XY wheel of seven spins with a mode that reaches one spin

With Pauli matrices X, Y, Z, and no cut-off on the quanta, whose energy is the unit,
H = h + a†a + gV(a + a†), g = 1,
h = 0.5(Z₁ + Z₂ + Z₃ + Z₄ + Z₅ + Z₆ + Z₇) + X₁X₂ + Y₁Y₂ + X₁X₃ + Y₁Y₃ + X₁X₄ + Y₁Y₄ + X₁X₅ + Y₁Y₅ + X₁X₆ + Y₁Y₆ + X₁X₇ + Y₁Y₇ + X₂X₃ + Y₂Y₃ + X₂X₇ + Y₂Y₇ + X₃X₄ + Y₃Y₄ + X₄X₅ + Y₄Y₅ + X₅X₆ + Y₅Y₆ + X₆X₇ + Y₆Y₇,
V = Z₁.
Enclose the lowest energy E.

Bounds are rounded outwards (lower ones down, upper ones up). Gaps come from the printed numbers.

h has the lowest level −9.043. With |A|² = A†A, dropping |a + gV|² leaves h − V² ≥ −10.043, where
V² = 1.
The bound ignores the commutators
C = [h, V] = 2i(X₁Y₂ − Y₁X₂ + X₁Y₃ − Y₁X₃ + X₁Y₄ − Y₁X₄ + X₁Y₅ − Y₁X₅ + X₁Y₆ − Y₁X₆ + X₁Y₇ − Y₁X₇),
D = [V, C] = −4(X₁X₂ + Y₁Y₂ + X₁X₃ + Y₁Y₃ + X₁X₄ + Y₁Y₄ + X₁X₅ + Y₁Y₅ + X₁X₆ + Y₁Y₆ + X₁X₇ + Y₁Y₇),
C†C = 48 − 8(Z₁Z₂ + Z₁Z₃ + Z₁Z₄ + Z₁Z₅ + Z₁Z₆ + Z₁Z₇ − X₂X₃ − Y₂Y₃ − X₂X₄ − Y₂Y₄ − X₂X₅ − Y₂Y₅ − X₂X₆ − Y₂Y₆ − X₂X₇ − Y₂Y₇ − X₃X₄ − Y₃Y₄ − X₃X₅ − Y₃Y₅ − X₃X₆ − Y₃Y₆ − X₃X₇ − Y₃Y₇ − X₄X₅ − Y₄Y₅ − X₄X₆ − Y₄Y₆ − X₄X₇ − Y₄Y₇ − X₅X₆ − Y₅Y₆ − X₅X₇ − Y₅Y₇ − X₆X₇ − Y₆Y₇).

Eigenstates have ⟨[H, Va]⟩ = ⟨(C − V)a − gV²⟩ = 0. Adding cg times this and its adjoint turns the square into |a + g(1 − c)V − gcC|², and leaves h − g²[(1 + c²)V² − c(1 − c)D + c²C†C]. Its lowest level, a lower bound on E for any c, is at least −9.795 at c = 0.03, −9.679 at 0.05, −9.678 at 0.1, −9.770 at 0.15 and −10.109 at 0.2 (near the best of eleven values tried, 80 ms in all). For c = 0.1 the operator is
h − 1.01V² + 0.09D − 0.01C†C = −1.49 + 0.5(Z₁ + Z₂ + Z₃ + Z₄ + Z₅ + Z₆ + Z₇) + 0.64(X₁X₂ + Y₁Y₂ + X₁X₃ + Y₁Y₃ + X₁X₄ + Y₁Y₄ + X₁X₅ + Y₁Y₅ + X₁X₆ + Y₁Y₆ + X₁X₇ + Y₁Y₇) + 0.08(Z₁Z₂ + Z₁Z₃ + Z₁Z₄ + Z₁Z₅ + Z₁Z₆ + Z₁Z₇ − X₂X₄ − Y₂Y₄ − X₂X₅ − Y₂Y₅ − X₂X₆ − Y₂Y₆ − X₃X₅ − Y₃Y₅ − X₃X₆ − Y₃Y₆ − X₃X₇ − Y₃Y₇ − X₄X₆ − Y₄Y₆ − X₄X₇ − Y₄Y₇ − X₅X₇ − Y₅Y₇) + 0.92(X₂X₃ + Y₂Y₃ + X₂X₇ + Y₂Y₇ + X₃X₄ + Y₃Y₄ + X₄X₅ + Y₄Y₅ + X₅X₆ + Y₅Y₆ + X₆X₇ + Y₆Y₇).

The adiabatic bound works with the coordinate q = (a + a†)/2 instead. The zero-point energy of an oscillator of frequency κ gives a†a ≥ (1 − κ²)q² − (1 − κ)/2, and what is left can be minimized at each q. The lowest level of h + 2qV is concave in q, so it lies above its chords, and its slope is at most 2 in size. At q = −1.2, −1, …, 1.2 it is at least −10.711, −10.387, −10.077, −9.782, −9.508, −9.26, −9.043, −9.101, −9.48, −9.863, −10.249, −10.637, −11.027. With κ = 0.25 the worst piece is −8.687 − 1.95q + 0.9375q² − 0.375, at q ≈ 1.040, so E ≥ −10.076. A finer and wider grid gives −10.076 at κ = 0.25, and a coherent state at q = 0.95 gives E ≤ −9.636.

Ritz gives −9.344 with 1 quantum, −9.518 with 2, −9.6329 with 4 and −9.6425882 with 8. From below, E ≥ x if every 128×128 pivot Fₙ = h + n − x − (n + 1)g²VFₙ₊₁⁻¹V is positive, where a completed square shows Fₙ ≥ n/2 for large n. With that and Ritz at 19 quanta, E is in [−9.6425943, −9.6425942] (0.6 s). Relative to the shift from h's level (≈ 0.600) the gaps are 67% (square), 5.9% (commutator) and 72% (adiabatic).

uncertified means | h | D | C†C
lowest level at c = 0 | −9.04 | 9.76 | 33.29
at c = 0.1 | −8.70 | 1.55 | 10.38
Ritz state, with ⟨a†a⟩ ≈ 0.94 | −8.69 | 1.42 | 9.73

As g varies, with the lower bounds on the left:
g | square | commutator (c) | adiabatic (κ) | E | coherent state
0.25 | −9.106 | −9.072 (0.1) | −9.180 (0.85) | [−9.065, −9.064] | −9.058
0.5 | −9.293 | −9.162 (0.1) | −9.347 (0.7) | [−9.136, −9.135] | −9.112
0.75 | −9.606 | −9.320 (0.1) | −9.627 (0.35) | [−9.271, −9.270] | −9.228
1 | −10.043 | −9.678 (0.1) | −10.076 (0.25) | [−9.643, −9.642] | −9.636
1.5 | −11.293 | −10.860 (0.05) | −11.314 (0.1) | [−10.845, −10.844] | −10.840
2 | −13.043 | −12.582 (0.03) | −13.047 (0.05) | [−12.564, −12.563] | −12.561